Weighted clusters for the spin-1/2 ring-exchange model on the frustrated bilayer breathing kagome lattice, J = (0.6, 0.3, 1, 0.5, 0.6), K = 1

Spins 1/2 sit on the infinite frustrated bilayer breathing kagome lattice. Its 2D cell has six sites (A1 to A6), and A4(0,−1) is A4 shifted by (0,−1) cells. Each cell's 27 bonds form five symmetry classes:
class 1, J₁ = 0.6: A1–A4, A1–A5, A2–A3, A2–A6, A3–A6, A4–A5 (in a layer, making triangles)
class 2, J₂ = 0.3: A1–A4(0,−1), A1–A5(1,−1), A2–A3(0,−1), A2–A6(1,−1), A3–A6(1,0), A4–A5(1,0) (in a layer, making triangles)
class 3, J₃ = 1: A1–A2, A3–A4, A5–A6 (rungs, making dimers)
class 4, J₄ = 0.5: A1–A3, A1–A6, A2–A4, A2–A5, A3–A5, A4–A6 (diagonals between the layers, making hexagons)
class 5, J₅ = 0.6: A1–A3(0,−1), A1–A6(1,−1), A2–A4(0,−1), A2–A5(1,−1), A3–A5(1,0), A4–A6(1,0) (diagonals between the layers, making hexagons)
H = Σ J Sᵢ·Sⱼ + K Σ R counts each bond once, with K = 1 and ħ = 1. Each cell has a term R on the rings A1–A2–A3–A5, A1–A2–A6–A4, A1–A3–A6–A5, A1–A4–A3–A6, A2–A3–A4–A5 and A2–A4–A5–A6. It is the cyclic permutation of the four spins plus its inverse. Bound the ground-state energy per site, e.

Bounds are rounded outwards (lower ones down, upper ones up), and a tiny safety margin can shift even round values. Gaps and percentages come from the printed numbers.

Let c₁, c₂, c₃, c₄, c₅ be the means of ⟨S·S⟩ over each class and r that of ⟨R⟩ over the rings. Then e = 0.6 c₁ + 0.3 c₂ + 0.5 c₃ + 0.5 c₄ + 0.6 c₅ + r. One bond has S·S = −3/4, 1/4 at total spin 0, 1, with levels −0.45, 0.15 in classes 1 and 5; −0.225, 0.075 in class 2; −0.75, 0.25 in class 3; −0.375, 0.125 in class 4. R lies between −2 and 2. Term by term, e ≥ −2 × 0.45 − 0.225 − (1/2) × 0.75 − 0.375 − 2 = −3.8750.

Any state bounds e from above. These repeat a unit along the given cell vectors, perhaps with commuting or disjoint gates on top, so that interval arithmetic can evaluate them on the infinite lattice.
optimized unit | repeated by | e ≤
six unentangled spins | (1,0) (0,1) | −0.4758
two 12-site clusters | (2,−2) (1,1) | −2.2436
two 12-site clusters joined by six 4-site gates | (2,−2) (1,1) | −2.2436

For Anderson's cluster bound, spread one cell's total couplings, 3.6 for c₁, 1.8 for c₂, 3 for c₃, 3 for c₄, 3.6 for c₅ and 6 for r, over the matching terms in a cluster, to make an operator W. Averaged over its symmetry copies, ⟨W⟩ = 6e in the ground state, so e ≥ λ/6 for its lowest eigenvalue λ. The weights can be tuned, and other terms added with weights that cancel over equivalent places, since neither changes that average. These are six of 49 clusters tried with tuned weights, each the best trade-off of bound and simplicity in its size range, except V, picked as a weaker contrast:
I, a tetrahedron with three of its ten neighbours: A1, A2, A3, A4, A5, A6, A5(1,−1)
II, A1 with seven of its nine neighbours: A1, A2, A4, A5, A3, A6, A4(0,−1), A5(1,−1)
III, a tetrahedron with two of its ten neighbours and four further sites: A1, A2, A3, A4, A5, A6, A3(−1,0), A4(−1,0), A1(−1,1), A2(−1,1)
IV, a tetrahedron with eight of its 14 neighbours: A1, A3, A5, A6, A2, A4, A3(−1,0), A1(−1,1), A4(−1,0), A2(−1,1), A1(0,1), A3(0,−1)
V, a class-2 bond with nine of its twelve neighbours and two further sites: A1, A4(0,−1), A5(1,−1), A2, A3(0,−1), A5, A5(0,−1), A4, A1(0,−1), A6, A6(0,−1), A1(−1,0), A4(−1,0)
VI, a tetrahedron with its ten neighbours: A1, A2, A3, A4, A5, A6, A5(1,0), A6(1,0), A5(1,−1), A6(1,−1), A1(0,1), A2(0,1), A3(0,−1), A4(0,−1)

The table has certified lower bounds on e, with the number of free weights in brackets. The gap is from a row's best bound to the best trial state's energy, relative to 2.4936, that state's depth below the infinite-temperature energy 0.25.
cluster | sites | bonds by class | equal weights | tuned weights | added pair terms | added four-site terms | gap | seconds
I | 7 | 6+1+3+6+1 | −2.2927 | −2.2764 (17) | none free | −2.2630 (54) | 0.78% | 0.2
II | 8 | 6+3+3+6+2 | −2.3182 | −2.2583 (9) | none free | −2.2525 (26) | 0.36% | 0.2
III | 10 | 6+6+5+6+6 | −2.3873 | −2.2509 (7) | none free | −2.2474 (25) | 0.15% | 0.5
IV | 12 | 6+8+5+6+8 | −2.3743 | −2.2501 (17) | −2.2496 (25) | not run | 0.24% | 2
V | 13 | 9+6+4+8+6 | −2.3242 | −2.2721 (14) | −2.2675 (28) | not run | 0.96% | 3
VI | 14 | 6+12+7+6+12 | −2.4250 | −2.2491 (10) | −2.2476 (14) | not run | 0.16% | 3
On III, tuned weights close 95% of the gap from −2.3873, added pair terms none and added four-site terms 2.4%. The 10 sites of III beat the 13 of V by 0.0201.

Number the sites of III from 1 to 10. Each row's terms share its weight evenly.
for | terms | equal weight | mean in a ground state of that W | tuned weight
c₁ | 1–4, 2–3 | 1.2 | −0.158 | −4.95
c₁ | 1–5, 2–6, 3–6, 4–5 | 2.4 | −0.157 | 8.55
c₂ | 5–8, 5–9, 6–7, 6–10 | 1.2 | 0.017 | 1.73
c₂ | 7–10, 8–9 | 0.6 | 0.250 | 0.07
c₃ | 1–2, 3–4 | 1.2 | −0.157 | −4.19
c₃ | 5–6 | 0.6 | −0.158 | 7.13
c₃ | 7–8, 9–10 | 1.2 | −0.500 | 0.06
c₄ | 1–3, 2–4 | 1 | −0.139 | −3.25
c₄ | 1–6, 2–5, 3–5, 4–6 | 2 | −0.139 | 6.25
c₅ | 5–7, 5–10, 6–8, 6–9 | 2.4 | −0.018 | 3.55
c₅ | 7–9, 8–10 | 1.2 | −0.500 | 0.05
r | 1–2–3–5, 1–2–6–4, 1–4–3–6, 2–3–4–5 | 4 | −1.998 | 2.32
r | 1–3–6–5, 2–4–5–6 | 2 | −1.997 | 3.68
Equal weights let c₅ be −0.500 on 7–9 but −0.018 on the equivalent 5–7. Tuning gives these two terms the weights 0.025 and 0.89, and both means become −0.024 in a mixture of the tuned W's lowest states. For total Sᶻ = 0, 1, 2, 3, 4, W's lowest levels are −13.5083, −13.5055, −13.5046, −11.8428, −10.2440, and no other sector goes below the least of them. With these rounded weights, interval Cholesky factorization proves W ≥ −13.5084, so e ≥ −2.2514. The table's −2.2509 comes from a separate certificate, with the weights tuned to seven decimals.

The best lower bound is the table's entry for III with added four-site terms, whose certificate isn't printed. So −2.2474 ≤ e ≤ −2.2436, which is 1.7678 to 1.7716 below the unentangled state's −0.4758. Diagonalizing 18 sites with periods (1,1) (1,−2) gives an uncertified −2.2473.
uncertified mean | optimum of cluster III | best trial state | difference × coefficient in e
c₁ | −0.1661 | −0.1672 | −0.0007
c₂ | −0.0034 | 0.0000 | 0.0010
c₃ | −0.1677 | −0.1688 | −0.0006
c₄ | −0.1247 | −0.1234 | 0.0007
c₅ | −0.0125 | −0.0019 | 0.0064
r | −1.9930 | −1.9962 | −0.0032
The last column adds up to 0.0036, which differs from cluster III's gap of 0.0038 owing to rounding.

Retuning cluster IV, without added terms, at other values of K gives these bounds, beside some of its uncertified means:
K | e ≥ | r
0.25 | −0.7735 | −1.89
0.5 | −1.2587 | −1.97
0.75 | −1.7531 | −1.98
1.25 | −2.7484 | −1.99
1.5 | −3.2470 | −2.00
2 | −4.2453 | −2.00
Used as a trial state at another K, the original ground state has energy e + (r)(K − 1), which can't be below that row's bound. Since e ≤ −2.2436, K = 0.5 gives r ≤ (−1.2587 + 2.2436)/(−0.5) ≤ −1.969.